Bazley's projection for a perturbed oscillator in three dimensions

(a) A particle in three dimensions has H = −∇² + V with V = V₀ + P, V₀ = r² and P = 4/(r² + 1) (ħ²/2m = 1). E₀ is its lowest energy with angular momentum ℓ = 3. Bound E₀ from below using only matrix elements of 1/P.
(b) As in (a), with P = 4/(r² + 4).

Bounds are rounded outwards (lower ones down, upper ones up). Gaps and percentages come from the rounded numbers as printed.

(a) Writing ψ = r³Yf(r), with Y a spherical harmonic, makes f a radial function in 9 dimensions, with ∇²f = f″ + 8f′/r and weight r⁸.

With V₀ alone the levels are eₙ = 4n + 9, so E₀ ≥ 9. As P > 0, Cauchy–Schwarz gives P ≥ Σ|φᵢ⟩(M⁻¹)ᵢⱼ⟨φⱼ| over the first few eigenfunctions, with Mᵢⱼ = (φᵢ, φⱼ/P). This leaves all other levels unmoved. Here 1/P = r²/4 + 1/4. In units of ‖φ₀‖², integrals are averages over e^(−r²), with ⟨rⁿ⁺²⟩/⟨rⁿ⟩ = (n + 9)/2.

Start with φ₀ = e^(−r²/2):
  M₀₀ = ⟨1/4 + r²/4⟩ = 1/4 + 9/8 = 11/8
The lowest level moves to 9 + 8/11 = 107/11, which is under e₁ = 13 and so bounds E₀.

Add φ₁ = (1 − 2r²/9)e^(−r²/2), of energy 13 and squared norm 2/9:
  M₀₁ = ⟨1/4 + 7r²/36 − r⁴/18⟩ = 1/4 + 7/8 − 11/8 = −1/4
  M₁₁ = ⟨1/4 + 5r²/36 − 8r⁴/81 + r⁶/81⟩ = 1/4 + 5/8 − 22/9 + 143/72 = 5/12
On this span the operator is diag(e) + M⁻¹diag(‖φ‖²) = [[481/49, 16/147], [24/49, 1999/147]]. Its characteristic equation 147E² − 3442E + 19615 = 0 has no root below 9.802, which is under e₂ = 17 and so bounds E₀.

Add φ₂ = (1 − 4r²/9 + 4r⁴/99)e^(−r²/2), of energy 17 and squared norm 8/99:
  M₀₂ = ⟨1/4 + 5r²/36 − 10r⁴/99 + r⁶/99⟩ = 1/4 + 5/8 − 5/2 + 13/8 = 0
  M₁₂ = ⟨1/4 + r²/12 − 235r⁴/1782 + 29r⁶/891 − 2r⁸/891⟩ = 1/4 + 3/8 − 235/72 + 377/72 − 65/24 = −1/9
  M₂₂ = ⟨1/4 + r²/36 − 136r⁴/891 + 2r⁶/33 − 28r⁸/3267 + 4r¹⁰/9801⟩ = 1/4 + 1/8 − 34/9 + 39/4 − 455/44 + 1105/264 = 19/99
On this span the operator is diag(e) + M⁻¹diag(‖φ‖²) = [[22709/2309, 304/2309, 64/2309], [1368/2309, 31689/2309, 352/2309], [792/2309, 968/2309, 40429/2309]]. Its characteristic equation 2309E³ − 94827E² + 1263783E − 5452097 = 0 has no root below 9.8142, which is under e₃ = 21 and so bounds E₀.

Upper bound. Take f = (1 + r²)φ with φ = e^(−2r²/3), where the prefactor cancels the denominator of P. Averaging over the normalized φ², ⟨rⁿ⁺²⟩/⟨rⁿ⟩ = 3(n + 9)/8, so ⟨r²⟩ = 27/8, ⟨r⁴⟩ = 891/64 and ⟨r⁶⟩ = 34749/512. Then
  norm = ⟨r⁴ + 2r² + 1⟩ = 891/64 + 27/4 + 1 = 1387/64
  kinetic = ⟨16r⁶/9 − 16r⁴/9 + 4r²/9⟩ = 3861/32 − 99/4 + 3/2 = 3117/32
  potential = ⟨r⁶ + 2r⁴ + 5r² + 4⟩ = 34749/512 + 891/32 + 135/8 + 4 = 59693/512
and E₀ ≤ (3117/32 + 59693/512)/(1387/64) < 9.8743.

So 9.8142 ≤ E₀ ≤ 9.8743, a gap of 7.3% of the shift that P causes (0.818). Numerically (uncertified) E₀ ≈ 9.81829. On the same scale the lower bounds 9.0000, 9.7272, 9.8020 and 9.8142 miss it by 100%, 11%, 2.0% and 0.50%, and the upper by 6.8%.

(b) With V₀ alone the levels are eₙ = 4n + 9, so E₀ ≥ 9. Here 1/P = r²/4 + 1.

Start with φ₀ = e^(−r²/2):
  M₀₀ = ⟨1 + r²/4⟩ = 1 + 9/8 = 17/8
The lowest level moves to 9 + 8/17 = 161/17, which is under e₁ = 13 and so bounds E₀.

Add φ₁ = (1 − 2r²/9)e^(−r²/2), of energy 13 and squared norm 2/9:
  M₀₁ = ⟨1 + r²/36 − r⁴/18⟩ = 1 + 1/8 − 11/8 = −1/4
  M₁₁ = ⟨1 − 7r²/36 − 5r⁴/81 + r⁶/81⟩ = 1 − 7/8 − 55/36 + 143/72 = 7/12
On this span the operator is diag(e) + M⁻¹diag(‖φ‖²) = [[1073/113, 16/339], [24/113, 4543/339]]. Its characteristic equation 339E² − 7762E + 43135 = 0 has no root below 9.493, which is under e₂ = 17 and so bounds E₀.

Upper bound. Take f = (4 + r²)φ with φ = e^(−3r²/5), where the prefactor cancels the denominator of P. Averaging over the normalized φ², ⟨rⁿ⁺²⟩/⟨rⁿ⟩ = 5(n + 9)/12, so ⟨r²⟩ = 15/4, ⟨r⁴⟩ = 275/16 and ⟨r⁶⟩ = 17875/192. Then
  norm = ⟨r⁴ + 8r² + 16⟩ = 275/16 + 30 + 16 = 1011/16
  kinetic = ⟨36r⁶/25 + 168r⁴/25 + 196r²/25⟩ = 2145/16 + 231/2 + 147/5 = 22317/80
  potential = ⟨r⁶ + 8r⁴ + 20r² + 16⟩ = 17875/192 + 275/2 + 75 + 16 = 61747/192
and E₀ ≤ (22317/80 + 61747/192)/(1011/16) < 9.5045.

So 9.4930 ≤ E₀ ≤ 9.5045, a gap of 2.3% of the shift that P causes (0.495). Numerically (uncertified) E₀ ≈ 9.49512. On the same scale the lower bounds 9.0000, 9.4705 and 9.4930 miss it by 100%, 5.0% and 0.43%, and the upper by 1.9%.